(A + E)⊗e pseudo-Jahn–Teller model: lowest level of a sector

A level |s⟩ (σz = −1) and two degenerate levels |i⟩ (σz = +1) are mixed by two degenerate vibrations aᵢ. Their number of quanta, N = Σaᵢ†aᵢ, has no cut-off, and in units of one quantum
H = N + 0.25σz + 1.5Σᵢ(|s⟩⟨i| + |i⟩⟨s|)(aᵢ + aᵢ†).
Enclose the lowest energy E among the states that H connects to |s⟩ with no quanta.

Bounds, which may include a small safety margin, are rounded outwards (lower ones down, upper ones up). Gaps, misses and percentage errors come from the printed numbers.

Rotations and reflections leave one state for each N: (Σaᵢ†²)ʲ on the starting state for N = 2j, and Σaᵢ†|i⟩⟨s| on that for N = 2j+1. Raising an |s⟩ state gives Σaᵢaᵢ† = N + 2 as the squared norm, and lowering it gives N. In this chain d(n) = ⟨n|H|n⟩ and β(n) = ⟨n−1|H|n⟩², counting sites from 0.
d(2j) = 2j − 0.25, β(2j) = 2.25(2j).
d(2j+1) = (2j+1) + 0.25 = 2j + 1.25, β(2j+1) = 2.25(2j+2).
Thus d = −0.25, 1.25, 1.75, 3.25, 3.75, 5.25, 5.75, 7.25, … and β = 0, 4.5, 4.5, 9, 9, 13.5, 13.5, 18, ….

For any weight q > 0, a link can lower the energy by at most qψ(n)² + (β/q)ψ(n−1)², by a completed square. So H ≥ diag R, with R(n) = d(n) − q(n) − β(n+1)/q(n+1) and q(0) = 0. The weights q(2j) = 2j and q(2j+1) = 0.9(2j+2) give
R(2j) = 2j − 0.25 − 2j − 2.5 = −2.75,
R(2j+1) = 2j + 1.25 − 0.9(2j+2) − 2.25 = 0.2j − 2.8.
So R = −2.75, −2.8, −2.75, −2.6, −2.75, … and E ≥ R(1) = −2.8.

Now keep sites 0 to 10 exact. For the tail, q(2j) = 0.9(2j) and q(2j+1) = 0.9(2j+2) give
R(2j) = 2j − 0.25 − 0.9(2j) − 2.5 = 0.2j − 2.75,
R(2j+1) = 2j + 1.25 − 0.9(2j+2) − 2.5 = 0.2j − 3.05.
Beyond site 10, R(n) ≥ R(11) = −2.05 ≥ x = −2.721, so there the pivots of H − x, eliminated inwards by p(n) = d(n) − x − β(n+1)/p(n+1), are at least q(n). From q(11) = 10.8, rounding down:
p(10): 12.471 − 27/10.8 → 9.971
p(9): 11.971 − 22.5/9.971 → 9.714
p(8): 10.471 − 22.5/9.714 → 8.154
p(7): 9.971 − 18/8.154 → 7.763
p(6): 8.471 − 18/7.763 → 6.152
p(5): 7.971 − 13.5/6.152 → 5.776
p(4): 6.471 − 13.5/5.776 → 4.133
p(3): 5.971 − 9/4.133 → 3.793
p(2): 4.471 − 9/3.793 → 2.098
p(1): 3.971 − 4.5/2.098 → 1.826
p(0): 2.471 − 4.5/1.826 → 0.006
All are positive, so E ≥ −2.721. The state ψ = (42, −49, 50, −40, 29, −18, 11, −6, 3, −1, 1) has Σψ² = 9598 and Σdψ² = −441 + 3001.25 + 4375 + 5200 + 3153.75 + 1701 + 695.75 + 261 + 69.75 + 9.25 + 9.75 = 18035.5, and the links subtract 2(2058√4.5 + 2450√4.5 + 2000√9 + 1160√9 + 522√13.5 + 198√13.5 + 66√18 + 18√18 + 3√22.5 + 1√22.5) ≥ 44127.4, so ⟨H⟩ ≤ (18035.5 − 44127.4)/9598 ≤ −2.718.

The coupling lowers the level by S = d(0) − E ≈ 2.47. Each row is a separate certificate, whose pivots keep more digits than the worked ones.
last site kept | lower (pivots) | upper (chain cut there) | gap/S | time
1 | −2.93 | −1.74 | 0.48 | 3 ms
3 | −2.79 | −2.47 | 0.13 | 3 ms
5 | −2.732 | −2.672 | 0.024 | 3 ms
8 | −2.7198 | −2.7178 | 8.1e-4 | 4 ms
12 | −2.7195181 | −2.7195142 | 1.6e-6 | 4 ms
15 | −2.719517663 | −2.719517647 | 6.5e-9 | 4 ms

The bound −2.8 misses by 3.3% of S, of which 94.5% is ⟨R⟩ − R(1) and 5.5% the dropped squares. Uncertified, ⟨N⟩ ≈ 1.89 and ⟨σz⟩ ≈ −0.091.

Second-order perturbation theory about site 0 gives −0.25 − 4.5/1.5 ≈ −3.250, which is too low by 21% of S. Fourth order adds (4.5/1.5²)(4.5/1.5 − 4.5/2) ≈ 1.500, and the sum, −1.750, is too high by 39% of S.

With the couplings scaled by λ, new round weights, and the miss and S taken from each row's upper bound:
λ | bound from the least R | E | its miss/S
0.25 | −0.43750 | [−0.43225, −0.43224] | 2.9%
0.5 | −1.0000 | [−0.9356, −0.9355] | 9.4%
1.5 | −6.175 | [−5.552, −5.551] | 12%
2 | −9.750 | [−9.495, −9.494] | 2.8%
3 | −21.000 | [−20.748, −20.747] | 1.2%